Proving Temple's hypothesis for ¹A₁g, ³T₁u and ¹T₁u in two electrons on six charges 2/3 (regular octahedron, R = 2.5 bohr)

Two electrons move in the continuum around fixed point charges: X(1) and X(2) are the poles of a regular octahedron with every edge R, and X(3), X(4), X(5) and X(6) go round its equator, where R = 2.5. In atomic units Ĥ = h₁ + h₂ + 1/r₁₂, with h = −∇²/2 − (2/3)/r_X(1) − (2/3)/r_X(2) − (2/3)/r_X(3) − (2/3)/r_X(4) − (2/3)/r_X(5) − (2/3)/r_X(6). Energies omit the Coulomb energy among the centres, 12·(4/9)/2.5 + 3·(4/9)/3.536 ≈ 2.510. The point group is Oh, with X(1) at (0, 1.77, 0) and the others placed by symmetry. In each of the sectors ¹A₁g (totally symmetric), ³T₁u (transforming like z) and ¹T₁u, the levels are E₀ ≤ E₁ ≤ …, with each multiplet counted once. How much repulsion must a bound on E₁ keep for Temple's inequality to bound E₀?

Bounds are rounded outwards (lower ones and ρ down, upper ones up). Gaps and widths come from the printed numbers, and the gaps are rounded up.

For a normalized ψ of K symmetrized correlated Gaussians, λ = ⟨Ĥ⟩ is an upper bound and r = (Ĥ − λ)ψ is the residual. If λ < ρ ≤ E₁, then (Ĥ − E₀)(Ĥ − ρ) ≥ 0, which gives Temple's E₀ ≥ λ − ‖r‖²/(ρ − λ). Even with half its kinetic energy, h is certified to stay above −2. So with T the electrons' kinetic energy and any s > 0, Ĥ + c ≥ (T + s)/2 for c = 4 + s/2. Dividing the product by Ĥ + c discounts the residual's short wavelengths, and gives the weighted bound E₀ ≥ λ − μ(ρ + c)/(ρ − λ) for a certified μ ≥ 2⟨r|(T + s)⁻¹|r⟩. Both norms are rounded up far enough to cover the rounding of λ.

The states of h below −0.37 are counted by the eigenvalues above 1 of its Birman–Schwinger kernel. Expanding that in 1710 Sturmians, with a bound on the rest, shows that eigenvalue number 30 is at most 0.94, so there are only 29: 3×a₁g + 4×t₁u + 2×eg + 2×t₂g + t₂u + a₂u. Gaussian orbitals |i⟩ approximate those, and a₁g + eg + t₂g more, marked °, allow for correlation. Bounds on their residuals prove h ≥ Σ eᵢ|i⟩⟨i| − 0.37(1 − P), where P projects on all 35. These are the main ones used below, with their radius about the centre of charge and their e:

orbital | √⟨r²⟩ | e
1a₁g | 1.79 | −1.7392
1t₁u | 2.33 | −1.2793
1eg | 2.87 | −0.9139
2a₁g | 3.61 | −0.8572
2t₁u | 4.7 | −0.6453
3t₁u | 4.6 | −0.5095
3a₁g | 6.3 | −0.4985
2eg | 5.8 | −0.4917
4t₁u | 7.9 | −0.3905
4a₁g° | 4.6 | −0.2669

Without repulsion a configuration has its bare energy, the sum of its e. A state with an electron outside P is only known to lie above −1.7392 − 0.37 = −2.1092, a ceiling on every bound from these orbitals. Bazley's projection restores part of the repulsion: by Cauchy–Schwarz, 1/r₁₂ is at least the operator that is (Q r₁₂ Q)⁻¹ on a set Q of configurations and 0 elsewhere, so that replacement lowers every level. A bound is set either by an eigenvalue of the matrix inside Q or by something left outside. Q starts from the lowest two configurations. Each later step adds the lowest one outside if that holds the bound down, and otherwise the one that gains most at that step. The first few give a certificate: with their bare energies D on a diagonal and a rounded matrix M ≥ Q r₁₂ Q, completing squares in D + M⁻¹ − x leaves as many negative ones as there are eigenvalues below x. That is done with the exact M⁻¹ and shown rounded, without terms under 0.0005, and rounding M and x can leave it a little below the table's row for the same configurations. The conclusions use each table's last row, and not these short certificates. Each table also shows how far below λ the two bounds on E₀ fall with that ρ, rounded up.

¹A₁g has 4·5/2 (a₁g⊗a₁g) + 4·5/2 (t₁u⊗t₁u) + 3·4/2 (eg⊗eg) + 3·4/2 (t₂g⊗t₂g) + 1·2/2 (t₂u⊗t₂u) + 1·2/2 (a₂u⊗a₂u) = 34 configurations. With K = 32 (56 s), λ = −2.9973914, ‖r‖² = 0.00958, s = 0.5, c = 4.25 and μ = 1.19×10⁻⁵.

added to Q | its bare energy | ρ set by | ρ | ρ − λ | Temple gap | weighted gap
nothing |  | 1a₁g 2a₁g | −2.597 | 0.4003914 | 0.0240 | 0.0000492
(1a₁g)² | −1.7392 − 1.7392 = −3.4784 | 1a₁g 2a₁g | −2.597 | 0.4003914 | 0.0240 | 0.0000492
1a₁g 2a₁g | −1.7392 − 0.8572 = −2.5964 | (1t₁u)² | −2.559 | 0.4383914 | 0.0219 | 0.0000460
(1t₁u)² | −1.2793 − 1.2793 = −2.5586 | Q's matrix | −2.307 | 0.6903914 | 0.0139 | 0.0000335
1t₁u 2t₁u | −1.2793 − 0.6453 = −1.9246 | Q's matrix | −2.299 | 0.6983914 | 0.0138 | 0.0000333
1a₁g 4a₁g° | −1.7392 − 0.2669 = −2.0061 | Q's matrix | −2.295 | 0.7023914 | 0.0137 | 0.0000332
1a₁g 3a₁g | −1.7392 − 0.4985 = −2.2377 | Q's matrix | −2.290 | 0.7073914 | 0.0136 | 0.0000330
all 34 |  | Q's matrix | −2.282 | 0.7153914 | 0.0134 | 0.0000328

Dropping the repulsion already gives ρ > λ. For the first three, with x = −2.309:

rows of M | rows of M⁻¹, to four decimals | diagonal of D + M⁻¹ − x
2.35  −0.61  −0.68 | 0.4704  0.0644  0.0974 | −0.6990
−0.61  3.67  0.52 | 0.0644  0.2883  −0.0361 | 0.0009
−0.68  0.52  2.94 | 0.0974  −0.0361  0.3691 | 0.1195

The quadratic form is about −0.699(v₁ − 0.092v₂ − 0.139v₃)² + 0.133(v₃ − 0.204v₂)² + 0.0013v₂². Outside Q nothing is below 1a₁g 3a₁g at −2.2377, so E₁ ≥ −2.309, against the table's −2.307.

³T₁u has 4·4 (a₁g⊗t₁u) + 4·3 (t₁u⊗eg) + 4·3 (t₁u⊗t₂g) + 3·1 (eg⊗t₂u) + 3·1 (t₂g⊗t₂u) + 3·1 (t₂g⊗a₂u) = 49 configurations. With K = 64 (72 s), λ = −2.6717415, ‖r‖² = 0.00776, s = 1, c = 4.5 and μ = 1.09×10⁻⁵.

added to Q | its bare energy | ρ set by | ρ | ρ − λ | Temple gap | weighted gap
nothing |  | 1a₁g 2t₁u | −2.385 | 0.2867415 | 0.0271 | 0.0000804
1a₁g 1t₁u | −1.7392 − 1.2793 = −3.0185 | 1a₁g 2t₁u | −2.385 | 0.2867415 | 0.0271 | 0.0000804
1a₁g 2t₁u | −1.7392 − 0.6453 = −2.3845 | 1a₁g 3t₁u | −2.249 | 0.4227415 | 0.0184 | 0.0000581
1a₁g 3t₁u | −1.7392 − 0.5095 = −2.2487 | 1t₁u 1eg | −2.194 | 0.4777415 | 0.0163 | 0.0000527
1t₁u 1eg | −1.2793 − 0.9139 = −2.1932 | Q's matrix | −2.169 | 0.5027415 | 0.0155 | 0.0000506
1a₁g 4t₁u | −1.7392 − 0.3905 = −2.1297 | Q's matrix | −2.167 | 0.5047415 | 0.0154 | 0.0000504
1t₁u 2eg | −1.2793 − 0.4917 = −1.7710 | Q's matrix | −2.166 | 0.5057415 | 0.0154 | 0.0000504
all 49 |  | Q's matrix | −2.162 | 0.5097415 | 0.0153 | 0.0000500

Dropping the repulsion already gives ρ > λ. For the first three, with x = −2.17:

rows of M | rows of M⁻¹, to four decimals | diagonal of D + M⁻¹ − x
3.12  −0.47  0.05 | 0.3254  0.0321  −0.0029 | −0.5231
−0.47  4.76  −0.09 | 0.0321  0.2133  0.0038 | −0.0012
0.05  −0.09  4.67 | −0.0029  0.0038  0.2142 | 0.1355

The quadratic form is about −0.523(v₁ − 0.061v₂ + 0.005v₃)² + 0.136(v₃ + 0.026v₂)² + 0.0007v₂². Outside Q nothing is below 1t₁u 1eg at −2.1932, so E₁ ≥ −2.1932.

¹T₁u has 4·4 (a₁g⊗t₁u) + 4·3 (t₁u⊗eg) + 4·3 (t₁u⊗t₂g) + 3·1 (eg⊗t₂u) + 3·1 (t₂g⊗t₂u) + 3·1 (t₂g⊗a₂u) = 49 configurations. With K = 64 (74 s), λ = −2.540409, ‖r‖² = 0.0123, s = 1, c = 4.5 and μ = 2.50×10⁻⁵.

added to Q | its bare energy | ρ set by | ρ | ρ − λ | Temple gap | weighted gap
nothing |  | 1a₁g 2t₁u | −2.385 | 0.155409 | 0.0792 | 0.000341
1a₁g 1t₁u | −1.7392 − 1.2793 = −3.0185 | 1a₁g 2t₁u | −2.385 | 0.155409 | 0.0792 | 0.000341
1a₁g 2t₁u | −1.7392 − 0.6453 = −2.3845 | 1a₁g 3t₁u | −2.249 | 0.291409 | 0.0423 | 0.000194
1a₁g 3t₁u | −1.7392 − 0.5095 = −2.2487 | 1t₁u 1eg | −2.194 | 0.346409 | 0.0356 | 0.000167
1t₁u 1eg | −1.2793 − 0.9139 = −2.1932 | Q's matrix | −2.160 | 0.380409 | 0.0324 | 0.000154
1a₁g 4t₁u | −1.7392 − 0.3905 = −2.1297 | Q's matrix | −2.158 | 0.382409 | 0.0322 | 0.000154
1t₁u 2eg | −1.2793 − 0.4917 = −1.7710 | Q's matrix | −2.157 | 0.383409 | 0.0321 | 0.000153
all 49 |  | Q's matrix | −2.151 | 0.389409 | 0.0316 | 0.000151

Dropping the repulsion already gives ρ > λ. For the first three, with x = −2.161:

rows of M | rows of M⁻¹, to four decimals | diagonal of D + M⁻¹ − x
2.34  −0.57  0.08 | 0.4405  0.0530  −0.0065 | −0.4170
−0.57  4.73  −0.09 | 0.0530  0.2179  0.0033 | −0.0056
0.08  −0.09  4.66 | −0.0065  0.0033  0.2148 | 0.1271

The quadratic form is about −0.417(v₁ − 0.127v₂ + 0.016v₃)² + 0.127(v₃ + 0.019v₂)² + 0.0010v₂². Outside Q nothing is below 1t₁u 1eg at −2.1932, so E₁ ≥ −2.1932.

Below, E₀ is enclosed by λ and the smallest gap. Separate Ritz calculations bound E₁ from above. The width of E₀'s enclosure is given relative to the ionization energy (the ion's ground energy, from a separate trial function, less this level's upper bound: −1.739 + 2.997 = 1.258 for ¹A₁g, −1.739 + 2.671 = 0.932 for ³T₁u, −1.739 + 2.540 = 0.801 for ¹T₁u).

sector | leading configurations of E₀ → E₁ (uncertified) | E₀ | width | E₁ | E₁ − E₀
¹A₁g | (1a₁g)² (94%) → 1a₁g 2a₁g (83%) | [−2.9974242, −2.9973914] | 0.0026% | [−2.282, −2.270] | [0.715, 0.728]
³T₁u | 1a₁g 1t₁u (98%) → 1a₁g 2t₁u (90%) | [−2.6717915, −2.6717415] | 0.0054% | [−2.162, −2.153] | [0.509, 0.519]
¹T₁u | 1a₁g 1t₁u (91%) → 1a₁g 2t₁u (80%) | [−2.540560, −2.540409] | 0.019% | [−2.151, −2.136] | [0.389, 0.405]

The second Ritz value of ψ's Gaussians, −2.245 in ¹A₁g, −2.142 in ³T₁u and −2.124 in ¹T₁u, is above E₁ and would be a false ρ. The lowest triplet is ³T₁u, as the same methods give ³Eg ≥ −2.3263, ³A₁g ≥ −2.3200, ³T₂g ≥ −2.2217 and at least −2.2199 in every other sector.